The ground-state spin of spins 1 on a hexagonal bipyramid

All 8 sites have spin s = 1. H = Σ J Sᵢ·Sⱼ over 18 bonds:
J = 1 on the path 1–2–…–7, 1–6, 1–7, 1–8, 2–7, 2–8, 3–7, 3–8, 4–7, 4–8, 5–7, 5–8, 6–8
Without diagonalizing, which total spin from 0 to 8 has the least energy E(S)? M is the total Sᶻ.

Bounds are rounded outwards (lower ones down, upper ones up). Differences and the percentage come from the printed bounds.

Lieb–Mattis fails on the loop 1–2–7–1, with its 3 antiferromagnetic bonds. A best collinear state turns 2, 4, 6 down and frustrates 1–7, 1–8, 3–7, 3–8, 5–7, 5–8, for an energy −18 + 2×6 = −6 and |M| = 2. Others tie with it at |M| = 0 and 4.

S(A) sums the spins on the sites A, and a ⊗ b → c gives the sizes of two spins and of their sum. In a coupled state Sᵢ acts as gᵢS(A) (projection theorem), with g = 1 at first. Joining A to B adds the energy K times the product S(A)·S(B), where K = Σ J gᵢgⱼ over the bonds between them:
  Align S(1,3,5) to 3: g = 1/3.
  Align S(2,4,6) to 3: g = 1/3.
  Align S(7,8) to 2: g = 1/2.
  S(1,3,5) with S(7,8), 3 ⊗ 2 → 3: product (12 − 12 − 6)/2 = −3, K = 6×1×(1/3)×(1/2) = 1, energy −3; g scales by (12 − 3)/12 = 3/4 and 1/4.
  S(1,3,5,7,8) with S(2,4,6), 3 ⊗ 3 → 0: product (0 − 12 − 12)/2 = −12, K = 6×1×(1/4)×(1/3) + 6×1×(1/8)×(1/3) = 0.75, energy −9.
So min E ≤ −3 − 9 = −12, with S = 0. A matrix-product state certifies E(0) ≤ −12.461. Any sector with a lower bound above that is out.

Split H − (72/13)M into solvable pieces and their symmetry images, whose minima add up to a lower bound. M′ is a piece's own M:
  (5/13) S₁·S₂ − (10/13)M′ is least at 1 ⊗ 1 → 1: (5/13)×(−1) − (10/13)×1 = −15/13; likewise S₁·S₆, S₂·S₃, S₃·S₄, S₄·S₅ and S₅·S₆
  (2/13) S(1,2,7)² − (8/13)M′ is least at spin 1: (2/13)×2 − (8/13)×1 = −4/13 [12 images]
  (1/13) S(7,8)·S(1…5) − (4/13)M′ is least at 2 ⊗ 5 → 3: (1/13)×(−12) − (4/13)×3 = −24/13 [6 images]
Bonds in several pieces get their full J: 5/13 + 2×4/13 = 1 on 1–2; 2×4/13 + 5×1/13 = 1 on 1–7 (and bonds equivalent by symmetry). The pieces' fields total 2×10/13 + 4×8/13 + 5×4/13 = 72/13 on 1…6; 6×8/13 + 6×4/13 = 72/13 on 7, 8. Subtract the squares' s(s+1) terms, 144/13. The sum is −6×15/13 − 12×4/13 − 6×24/13 − 144/13 = −426/13, so at M = S, E(S) ≥ −426/13 + (72/13)S. That reaches −12.461 at S ≈ 3.67, and excludes S ≥ 4.

A moment bound minimizes ⟨H⟩ requiring only ⟨O†O⟩ ≥ 0 for spin polynomials O of a given degree (at degree 3, scalars and vectors on connected sites), and that S² acts as S(S+1) in the moments used. Optimality adds two facts about a sector's lowest state: ⟨[H, Sᵢ·Sⱼ×Sₖ]⟩ = 0, and ⟨[O, [H, O]]⟩ ≥ 0 for O = Σ c Sᵢ·Sⱼ. Certified bounds on E(S) (costs are for S = 0), with a dash where one wasn't run:
S | multiplets | degree 1 (5 moments, <0.1 s) ≥ | degree 2 (44, <0.1 s) ≥ | + optimality (44, <0.1 s) ≥ | + degree 3 (221, 2 s) ≥ | trial ≤
0 | 91 | −17.334 | −12.601 | −12.565 | −12.469 | −12.461
1 | 232 | −18.001 | −12.499 | −12.451 | −12.326 | −12.298
2 | 280 | −17.643 | −11.693 | – | – | –
3 | 238 | −16.600 | −10.192 | – | – | –
The spins not listed are already excluded.

Degree 1 removes none; degree 2 removes S = 2 and 3; optimality removes S = 1. E(0) is enclosed to 0.008 (0.064% of 12.461). So the ground state has S = 0. The lowest level of another spin lies between −12.326 + 12.461 = 0.135 and −12.298 + 12.469 = 0.171 higher. In H − hM, no higher spin crosses before h = 0.135.

Uncertified, symmetrized ⟨Sᵢ·Sⱼ⟩ at S = 0 in the last relaxation (trial state in brackets), for one bond of each symmetry class: −1.08 (−1.08) on 1–2, −0.50 (−0.50) on 1–7.